Kambe's coupling scheme for a Heisenberg magnet on a graph of six sites and 14 bonds

Site i has spin sᵢ and spin vector Sᵢ (ħ = 1). Find the lowest eigenvalue E₀, and the fields h at which the magnetization jumps when −hΣᵢ Sᵢᶻ is added, for
  (a) H = 3S₁·S₂ − 2S₁·S₃ − 2S₁·S₄ + 3S₁·S₅ + 3S₁·S₆ − 2S₂·S₃ − 2S₂·S₄ + 3S₂·S₅ + 3S₂·S₆ + 3S₃·S₅ + 3S₃·S₆ + 3S₄·S₅ + 3S₄·S₆ + S₅·S₆, with all spins 1/2
  (b) H = 6S₁·S₂ + 5S₁·S₃ + 5S₁·S₄ + S₁·S₅ + S₁·S₆ + 5S₂·S₃ + 5S₂·S₄ + S₂·S₅ + S₂·S₆ + S₃·S₅ + S₃·S₆ + S₄·S₅ + S₄·S₆ − S₅·S₆, with all spins 1
  (c) H = 2S₁·S₂ + 5S₁·S₃ + 5S₁·S₄ + S₁·S₅ + S₁·S₆ + 5S₂·S₃ + 5S₂·S₄ + S₂·S₅ + S₂·S₆ + S₃·S₅ + S₃·S₆ + S₄·S₅ + S₄·S₆ − 2S₅·S₆, with spin 1/2 on sites 1, 2, 5 and 6; 1 on sites 3 and 4
  (d) H = S₁·S₂ + 6S₁·S₃ + 6S₁·S₄ + 2S₁·S₅ + 2S₁·S₆ + 6S₂·S₃ + 6S₂·S₄ + 2S₂·S₅ + 2S₂·S₆ + 2S₃·S₅ + 2S₃·S₆ + 2S₄·S₅ + 2S₄·S₆ + 2S₅·S₆, with spin 3/2 on sites 1, 2, 5 and 6; 1 on sites 3 and 4

(a) Let A = S₁ + S₂, B = S₃ + S₄, C = A + B, D = S₅ + S₆, S = C + D. Then
  H = 3S₁·S₂ − 2A·B + S₅·S₆ + 3C·D = (5/2)A² + B² − (5/2)C² − D² + (3/2)S² − 3.
These squares commute, a group of spin p has the square p(p + 1), and only the triangle rule ties their spins. For each spin of each group, keep the least sum of the terms within it, with the spins of its two parts that reach it:
  For A, spin 0 gives 0; 1 gives 5
  For B, spin 0 gives 0; 1 gives 2
  For C, spin 0 from (0, 0) gives 0; 1 from (0, 1) gives 2 − 5 = −3; 2 from (1, 1) gives 5 + 2 − 15 = −8
  For D, spin 0 gives 0; 1 gives −2
  For S, spin 0 from (1, 1) gives −3 − 2 = −5; 1 from (2, 1) gives −8 − 2 + 3 = −7; 2 from (2, 1) gives −8 − 2 + 9 = −1; 3 from (2, 1) gives −8 − 2 + 18 = 8

So E₀ = −7 − 3 = −10, at total spin 1. Minimizing each square separately would give −20, 100% too low. The slopes of the lower convex hull of the last line are the fields: the magnetization jumps to 2 at h = 6 and to 3 at h = 9.

(b) With the same groups,
  H = 6S₁·S₂ + 5A·B − S₅·S₆ + C·D = (1/2)A² − (5/2)B² + 2C² − D² + (1/2)S² − 10.
The least partial sums are
  For A, spin 0 gives 0; 1 gives 1; 2 gives 3
  For B, spin 0 gives 0; 1 gives −5; 2 gives −15
  For C, spin 0 from (2, 2) gives 3 − 15 = −12; 1 from (1, 2) gives 1 − 15 + 4 = −10; 2 from (0, 2) gives −15 + 12 = −3; 3 from (1, 2) gives 1 − 15 + 24 = 10; 4 from (2, 2) gives 3 − 15 + 40 = 28
  For D, spin 0 gives 0; 1 gives −2; 2 gives −6
  For S, spin 0 from (0, 0) gives −12; 1 from (1, 2) gives −10 − 6 + 1 = −15; 2 from (0, 2) gives −12 − 6 + 3 = −15; 3 from (1, 2) gives −10 − 6 + 6 = −10; 4 from (2, 2) gives −3 − 6 + 10 = 1; 5 from (3, 2) gives 10 − 6 + 15 = 19; 6 from (4, 2) gives 28 − 6 + 21 = 43

So E₀ = −15 − 10 = −25, at total spin 1 or 2. Minimizing each square separately would give −31, 24% too low. The magnetization jumps to 3 at h = 5, to 4 at h = 11, to 5 at h = 18 and to 6 at h = 24.

(c) With the same groups,
  H = 2S₁·S₂ + 5A·B − 2S₅·S₆ + C·D = −(3/2)A² − (5/2)B² + 2C² − (3/2)D² + (1/2)S².
The least partial sums are
  For A, spin 0 gives 0; 1 gives −3
  For B, spin 0 gives 0; 1 gives −5; 2 gives −15
  For C, spin 0 from (1, 1) gives −3 − 5 = −8; 1 from (1, 2) gives −3 − 15 + 4 = −14; 2 from (1, 2) gives −3 − 15 + 12 = −6; 3 from (1, 2) gives −3 − 15 + 24 = 6
  For D, spin 0 gives 0; 1 gives −3
  For S, spin 0 from (1, 1) gives −14 − 3 = −17; 1 from (1, 1) gives −14 − 3 + 1 = −16; 2 from (1, 1) gives −14 − 3 + 3 = −14; 3 from (2, 1) gives −6 − 3 + 6 = −3; 4 from (3, 1) gives 6 − 3 + 10 = 13

So E₀ = −17, at total spin 0. Minimizing each square separately would give −21, 24% too low. The magnetization jumps to 1 at h = 1, to 2 at h = 2, to 3 at h = 11 and to 4 at h = 16.

(d) With the same groups,
  H = S₁·S₂ + 6A·B + 2S₅·S₆ + 2C·D = −(5/2)A² − 3B² + 2C² + S² − 45/4.
The least partial sums are
  For A, spin 0 gives 0; 1 gives −5; 2 gives −15; 3 gives −30
  For B, spin 0 gives 0; 1 gives −6; 2 gives −18
  For C, spin 0 from (2, 2) gives −15 − 18 = −33; 1 from (3, 2) gives −30 − 18 + 4 = −44; 2 from (3, 2) gives −30 − 18 + 12 = −36; 3 from (3, 2) gives −30 − 18 + 24 = −24; 4 from (3, 2) gives −30 − 18 + 40 = −8; 5 from (3, 2) gives −30 − 18 + 60 = 12
  For D, spin 0 gives 0; 1 gives 0; 2 gives 0; 3 gives 0
  For S, spin 0 from (1, 1) gives −44; 1 from (1, 0) gives −44 + 2 = −42; 2 from (1, 1) gives −44 + 6 = −38; 3 from (1, 2) gives −44 + 12 = −32; 4 from (1, 3) gives −44 + 20 = −24; 5 from (2, 3) gives −36 + 30 = −6; 6 from (3, 3) gives −24 + 42 = 18; 7 from (4, 3) gives −8 + 56 = 48; 8 from (5, 3) gives 12 + 72 = 84

So E₀ = −44 − 45/4 = −221/4, at total spin 0. Minimizing each square separately would give −237/4, 7.2% too low. The magnetization jumps to 1 at h = 2, to 2 at h = 4, to 3 at h = 6, to 4 at h = 8, to 5 at h = 18, to 6 at h = 24, to 7 at h = 30 and to 8 at h = 36.